Bose–Bose mixture on the triangular lattice at filling 1/2 + 1/2

Each site of the infinite triangular lattice holds any number of bosons a and b, with n = n_a + n_b. A site has 6 neighbours.
H = −Σ_⟨ij⟩ K_ij + Σ u_i, with K_ij = a_i†a_j + b_i†b_j + h.c. and u = 4n_a(n_a − 1) + 8n_b(n_b − 1) + 16n_a n_b.
Bound e, the lowest energy per site at mean density ⟨n_a⟩ = 1/2 and ⟨n_b⟩ = 1/2.

Bounds and percentage ranges are rounded outwards (lower ends down, upper ends up). Gaps and other percentages come from the printed numbers.

Anderson's bound writes H as a sum of overlapping cluster Hamiltonians h, each at least its lowest level. A chemical potential handles the density: replacing u by v = u + 0.56n_a − 0.56n_b shifts e by 0. Each h conserves N = Σ n, so small N can be diagonalized (levels at or near the minimum are rounded down, to certified floors). For the tail of large N, h is bounded by a sum of one-site floors, since ±K_ij ≤ n_i + n_j, and minimizing over the composition gives u ≥ 4n² − 4n_a − 8n_b. Of the coefficients of n_a and n_b, the lower is used for n.
A bond has h = −K₁₂ + (1/6)(v₁ + v₂). On |a, b⟩, |ab, 0⟩ (symmetrized) it is [0, −2; −2, 8/3]. For N = 0…6 the lowest levels, with their (N_a, N_b), are 0, −1.093 (0, 1), −1.2571 (0, 2), −0.959 (3, 0), −0.022 (4, 0), 1.567 (5, 0), 3.811 (6, 0). For whole n the floor is (2/3)n² − (182/75)n ≥ 2n − 7.28 on each end, so h ≥ 2N − 14.56, which is at least −0.56 from N = 7 on. So e ≥ 3 × (−1.2571) ≥ −3.772.

Trial states bound e from above. The best Gutzwiller product of one-site states that was found without phase separation has probabilities P(0), P(1), … ≈ 0.185, 0.642, 0.163, 0.010, <0.001, … with |⟨a⟩| = 0.63 and |⟨b⟩| = 0.58. From its unrounded amplitudes, on-site energy 2.418 and hopping −4.434 give e ≤ −2.016. Products of clusters of 2 sites, holding 1/6 of the bonds, give −2.035. Those of 3 sites, holding 1/3 of the bonds, give −2.059. Separating the species, each at density 1, in a cluster product, gives 1/2 × (−3.235) + 1/2 × (−1.575), or e ≤ −2.405.

In the table, a cluster's bonds first have equal weights within a class, each with its share of its ends. Then each u, n_a, n_b and bond gets its own weight. The chemical potential is optimized for every entry. Sectors up to the listed N are certified one by one, on symmetric states, which hold the lowest level by Perron–Frobenius. Gaps from the reweighted bounds to −2.405 are relative to T = 4.74, the size of the hopping energy in the phase-separated state.
clusters | sites | N ≤ | states in the largest sector | e ≥ (equal) | e ≥ (reweighted) | gap | seconds
bonds | 2 | 18 | 50 | −3.768 | −3.768 | 29% | 0.5
pairs of adjacent bonds | 3 | 11 | 300 | −3.307 | −3.259 | 18% | 1
triangles | 3 | 11 | 104 | −3.255 | −3.255 | 18% | 0.3
two triangles on one bond | 4 | 18 | 12550 | −3.036 | −3.026 | 13% | 32

Once averaged over the lattice's symmetries, a state has the same ⟨n⟩, ⟨u⟩ and ⟨K⟩ throughout each class, and reweighting exploits that. The optimum of the equally weighted two triangles on one bond has these uncertified averages:
part | averages | its best share of the class's u or K
α: 2 sites of degree 2 | ⟨n⟩ = 1.00, ⟨u⟩ = 1.872 | 0.33
β: 2 sites of degree 3 | ⟨n⟩ = 1.00, ⟨u⟩ = 1.968 | 0.67
4 bonds α–β | ⟨K⟩ = 1.65 | 0.74
1 bond β–β | ⟨K⟩ = 1.66 | 0.26
After reweighting, ⟨u⟩ = 1.984 on sites and ⟨K⟩ = 1.67 on bonds. Leaving the weights of n, of u or of the bonds unoptimized gives −3.036, −3.032 or −3.029. With all weights free, also making equivalent sites agree on every P(n) up to n = 4 adds nothing visible. At the reweighted optimum (−3.026) the 4-site cluster has N = 3, 4 and 5 with weights 0.15, 0.70 and 0.15. Thus −3.026 ≤ e ≤ −2.405, and the Gutzwiller bound is too high by 8.2% to 22% of T.

With the hopping scaled by s, using reweighted triangles:
s | e ≥ | Gutzwiller e ≤
1/4 | −0.250 | 0.000
1/2 | −0.990 | −0.225
3/4 | −2.039 | −0.989
5/4 | −4.563 | −3.180
3/2 | −5.925 | −4.424
2 | −8.739 | −7.053
As e is concave in s, the true hopping energy at s = 1 is at least (−8.739 + 2.405)/1 = −6.334 and at most (−2.405 + 0.25)/0.75 < −2.873.